Relaxation rate of a kinetically constrained three-state chain

In equilibrium the sites of an infinite chain independently hold 0, 1 or 2, with probabilities 1/6, 1/2 and 1/3. Site i is redrawn at rate 1 in the surroundings 0·0, 0·1, 0·2, 1·1, 1·2, 2·0, 2·2 and at rate 2 in the surroundings 2·1 (the dot is site i), and is frozen otherwise. Bound the generator's gap Δ.

All bounds are rounded outwards (lower ones down, upper ones up). The percentage width comes from the printed bounds, as does the percentage after “at least”, which is rounded down.

Minus the generator is H = Σhᵢ, where hᵢ = g(1 − average over site i), and the rate g depends on the context, which is written with a dot for that site. A site with 1 on its right is always mobile, so that string can spread to free any site, and only constants are invariant.

On 2 free sites (in parentheses) between fixed ones, the slowest blocks of H are
0(00,01,02,10,11,12,20,21,22)0: [[10,−3,−2,−3,0,0,−2,0,0], [−1,8,−2,0,−3,0,0,−2,0], [−1,−3,9,0,0,−3,0,0,−2], [−1,0,0,3,0,0,−2,0,0], [0,−1,0,0,3,0,0,−2,0], [0,0,−1,0,0,3,0,0,−2], [−1,0,0,−3,0,0,9,−3,−2], [0,−1,0,0,−3,0,−1,7,−2], [0,0,−1,0,0,−3,−1,−3,8]]/6, characteristic polynomial x(x − 1)²(x − 2)²(2x² − 4x + 1)², eigenvalues 0, (2 − √2)/2 (×2), 1 (×2), (2 + √2)/2 (×2), 2 (×2)
1(00,01,02,11,12,20,21,22)0: [[5,−3,−2,0,0,0,0,0], [−1,8,−2,−3,0,0,−2,0], [−1,−3,9,0,−3,0,0,−2], [0,−1,0,3,0,0,−2,0], [0,0,−1,0,3,0,0,−2], [0,0,0,0,0,5,−3,−2], [0,−1,0,−3,0,−1,7,−2], [0,0,−1,0,−3,−1,−3,8]]/6, characteristic polynomial x(x − 2)(12x² − 24x + 11)(6x² − 12x + 5)(2x² − 4x + 1), eigenvalues 0, (2 − √2)/2, (6 − √6)/6, (6 − √3)/6, (6 + √3)/6, …

A short certificate, checked exactly, is M = 0.6{h₁,h₂} + 0.4{h₂,h₃} + {h₁,h₃} + ΣᵢΣ_P aᵢ(P) g(P) Pᵢ ≥ 0, where h = Σg(P) P, with one projector P for each context:
context | g | a₁, a₂, a₃ | g − Σa
0·0 | 1 | −0.3, 0.6, 0.29 | 0.41
0·1 | 1 | 0.3, 0.1, 0.19 | 0.41
0·2 | 1 | 0.1, 0.3, 0.19 | 0.41
1·1 | 1 | 0.3, 0.35, −0.06 | 0.41
1·2 | 1 | 0.3, 0.33, −0.04 | 0.41
2·0 | 1 | −0.53, 0.75, 0.37 | 0.41
2·1 | 2 | 0.8, 0.5, 0.29 | 0.41
2·2 | 1 | 0.2, 0.2, 0.19 | 0.41
The anticommutators have total weight 1 at each distance up to 2, as in H², and farther terms commute and have products ≥ 0. So the translates of M add up to at most H² − 0.41H, and Δ ≥ 0.41.

Upper bounds. A test function Σₓe^(ikx)uₓ gives Δ ≤ f/S, its Dirichlet form over its variance, per site. Below, [w] is 1 where the string w occurs and 0 elsewhere. For u = [10] at k = π, f sums probability × rate × |change|² over one direction of each move that contributes: 0(1→0)0 1/72 × 1/6 × 1; 0(2→1)0 1/108 × 1/2 × 1; 1(1→0)1 1/8 × 1/6 × 1; 1(1→0)2 1/12 × 1/6 × 1; 1(2→0)1 1/12 × 1/6 × 1; 1(2→0)2 1/18 × 1/6 × 1; 2(1→0)0 1/36 × 1/6 × 1; 2(2→1)0 1/54 × 1/2 × 1. S is the Fourier sum of the covariances at all distances. The best few distinct bounds from each length of string, with k the best multiple of π/2 or π/3 for each u:
u | mean | covariance at distance 0, 1, … | k | S | f | Δ ≤
[0] | 1/6 | 5/36 | 0 | 5/36 | 65/432 | 13/12
[10] | 1/12 | 11/144, −1/144 | π | 13/144 | 17/216 | 34/39
[12] | 1/6 | 5/36, −1/36 | π | 7/36 | 25/108 | 25/21
[100] | 1/72 | 71/5184, −1/5184, −1/5184 | π | 71/5184 | 19/1296 | 76/71
[110] | 1/24 | 23/576, −1/576, −1/576 | π | 23/576 | 23/432 | 4/3
Optimizing u on 1, 2, 3, 4, 5 sites (2, 6, 18, 54, 162 parameters, 0.1 s) gives Δ ≤ 13/12, 0.785, 0.646, 0.6303, 0.62969 at k = 0, π, π, π, π.

Lower bounds. Let εₘ be the least nonzero level of m consecutive terms with the worst fixed boundary. Terms more than 1 apart commute, so their products are ≥ 0, and ‖h‖ ≤ 2. Squaring the block and adding its translates, as Knabe did, then gives Δ ≥ (mεₘ − 2)/(m − 1), which no length below makes positive. More flexibly, a semidefinite program makes Σᵢⱼhᵢhⱼ/(m − |i − j|) − γΣhᵢ/m + Y⊗1 − 1⊗Y ≥ 0 on the block, where Y acts on the excited states of m − 1 terms, within each class of strings that they connect. Over all translates Y cancels and only distant products are missing, so H² ≥ γH and Δ ≥ γ.
m | largest matrix | εₘ ≥ | that boundary | unknowns in Y | γ | seconds
2 | 9 | 0.2928 | 0…0 | 24 | fails (≈ −0.0097) | 0.03
3 | 27 | 0.1455 | 1…0 | 316 | 0.577 | 0.1
4 | 81 | 0.1556 | 1…0 | 3159 | 0.62876 | 6
5 | 243 | 0.1559 | 1…0 | – | not run | 0.2

What mattered at m = 3. Each version of that inequality is limited by a worst block state (uncertified), whose products at distance 0, 1, … add up to about the best γ, in units of its energy. With Y = 0 it has 22, 52, 26% of its energy on successive terms, whereas Y forces equal shares.
version | % of its energy in the leading contexts | products by distance | γ
Y = 0 | 2·0: 49, 0·0: 25, 1·1: 19, 1·2: 4, the rest: 3 | 1.012, −1.311, 0.059 | none
no products beyond distance 1 | 1·1: 23, 1·2: 18, 2·0: 16, 0·1: 16, the rest: 27 | 1.037, −0.643 | 0.394
full | 1·1: 27, 1·2: 23, 0·1: 16, 2·0: 10, the rest: 24 | 1.036, −0.554, 0.095 | 0.577

So 0.62876 ≤ Δ ≤ 0.62969, a width of 0.15% of the upper bound. The level ε₅ ≤ 0.1560, with ≈0, 1, 19, 55, 25% of its energy on successive terms, lies at least 75% below Δ: the ends put it inside the bulk gap.